Spectral gap of a quantum graph with 14 vertices and 21 wires

The wires are AB, AC, BH, CN, DL, EH, GH, GI, KL of length 1; BM, CF, FG, FM, IM, JM of length 2; AD, DE, DK, EK, HK, IJ of length 4. The Hamiltonian is −d²/dx², with ψ continuous and outgoing slopes that add up to zero at each vertex, so λ₁ = 0. Bound the gap λ₂. How far does it fall when a wire is cut at its midpoint?

Bounds are rounded outwards (lower ones down, upper ones up). Percentages and ratios come from the printed bounds.

Cutting CN disconnects the graph, so rearrangement compares it only with an interval of the same length 45 (Nicaise): λ₂ ≥ π²/2025 ≥ 0.00487.

From above, take ψ linear on each wire, with A = 2, B = 3, C = 4, D = −9, E = −4, F = 7, G = 5, H = 0, I = 8, J = 11, K = −9, L = −9, M = 8, N = 4.

wire | ℓ | ∫ψ′² | ∫ψ | ∫ψ²
AB | 1 | 1 | 5/2 | 19/3
AC | 1 | 4 | 3 | 28/3
AD | 4 | 121/4 | −14 | 268/3
BH | 1 | 9 | 3/2 | 3
BM | 2 | 25/2 | 11 | 194/3
CF | 2 | 9/2 | 11 | 62
CN | 1 | 0 | 4 | 16
DE | 4 | 25/4 | −26 | 532/3
DK | 4 | 0 | −36 | 324
DL | 1 | 0 | −9 | 81
EH | 1 | 16 | −2 | 16/3
EK | 4 | 25/4 | −26 | 532/3
FG | 2 | 2 | 12 | 218/3
FM | 2 | 1/2 | 15 | 338/3
GH | 1 | 25 | 5/2 | 25/3
GI | 1 | 9 | 13/2 | 43
HK | 4 | 81/4 | −18 | 108
IJ | 4 | 9/4 | 38 | 364
IM | 2 | 0 | 16 | 128
JM | 2 | 9/2 | 19 | 182
KL | 1 | 0 | −9 | 81
all | 45 | 613/4 | 2 | 6346/3

With its mean removed, λ₂ ≤ (613/4)/(6346/3 − 2²/45) = 27585/380744 ≤ 0.07246.

On all such functions, ∫ψ′² − 0.069∫ψ² has the diagonal (2.112, 2.408, 2.408, 1.451, 1.293, 1.362, 2.408, 3.089, 1.589, 0.612, 1.451, 1.954, 1.816, 0.977) and the off-diagonals −1.0115 for ℓ = 1, −0.523 for ℓ = 2 and −0.296 for ℓ = 4. Of its pivots 2.11, 1.92, 1.80, 1.38, 1.23, 1.21, 2.18, 1.14, 0.912, 0.516, 0.845, −1.50, 0.170, 0.199, one is negative, so these functions' gap exceeds 0.069. The rest of a general ψ vanishes at the vertices, adds its energy without a cross term, and costs at least π²/16. By Cauchy–Schwarz, 1/λ₂ ≤ 1/0.069 + 16/π², so λ₂ ≥ 0.06205. Dividing the wires into equal elements, the same two arguments give:

length | nodes | lower | upper | width/upper | time
1 | 38 | 0.06745 | 0.06792 | 0.69% | 2 ms
1/2 | 83 | 0.06751 | 0.06764 | 0.19% | 4 ms
1/4 | 173 | 0.067532 | 0.067562 | 0.044% | 20 ms
1/8 | 353 | 0.0675364 | 0.0675438 | 0.011% | 90 ms

On a wire of length ℓ, a solution of energy k² is fixed by its end values, which allows an exact count. The number of levels below k² is Σ⌊kℓ/π⌋ plus the number of negative Gaussian pivots of the vertex matrix with diagonal Σ cot kℓ and off-diagonals −1/sin kℓ.

Here every kℓ is below π, so only the pivots count.

k | pivots, A to N | count
0.25988 | 8.11, 7.40, 6.93, 5.25, 4.68, 4.65, 8.40, 4.31, 3.48, 1.95, 3.02, −7.05, 0.388, 7.0×10⁻⁵ | 1
0.25989 | 8.11, 7.40, 6.93, 5.25, 4.68, 4.65, 8.40, 4.31, 3.48, 1.95, 3.02, −7.05, 0.387, −0.0026 | 2

The count alone gives 0.0675376 ≤ λ₂ ≤ 0.0675429, and its lower bound is 14 times the first one.

A cut only removes a constraint, so it cannot raise λ₂. The same count is repeated for each wire that lies on a loop.

cut | trial ψ at its vertices | new λ₂ ≥ | new λ₂ ≤ | change of midpoint
AD | 2, −9 | 0.044870 | 0.044871 | −34%
HK | 0, −9 | 0.051814 | 0.051815 | −23%
BM | 3, 8 | 0.054031 | 0.054032 | −20%
DE | −9, −4 | 0.061681 | 0.061682 | −8.7%
EK | −4, −9 | 0.061443 | 0.061444 | −9.0%
GH | 5, 0 | 0.041216 | 0.041217 | −39%
EH | −4, 0 | 0.038214 | 0.038215 | −43%
BH | 3, 0 | 0.057794 | 0.057795 | −14%
CF | 4, 7 | 0.061946 | 0.061947 | −8.3%
GI | 5, 8 | 0.050554 | 0.050555 | −25%
IJ | 8, 11 | 0.064706 | 0.064707 | −4.2%
JM | 11, 8 | 0.057490 | 0.057491 | −15%
AC | 2, 4 | 0.055096 | 0.055097 | −18%
FG | 7, 5 | 0.065874 | 0.065875 | −2.5%
AB | 2, 3 | 0.065811 | 0.065813 | −2.6%
FM | 7, 8 | 0.065914 | 0.065916 | −2.4%
DK | −9, −9 | 0.067521 | 0.067522 | −0.03%
DL | −9, −9 | 0.067061 | 0.067063 | −0.71%
IM | 8, 8 | 0.067512 | 0.067513 | −0.04%
KL | −9, −9 | 0.067473 | 0.067474 | −0.1%

Among these, the largest fall is 43%, for EH.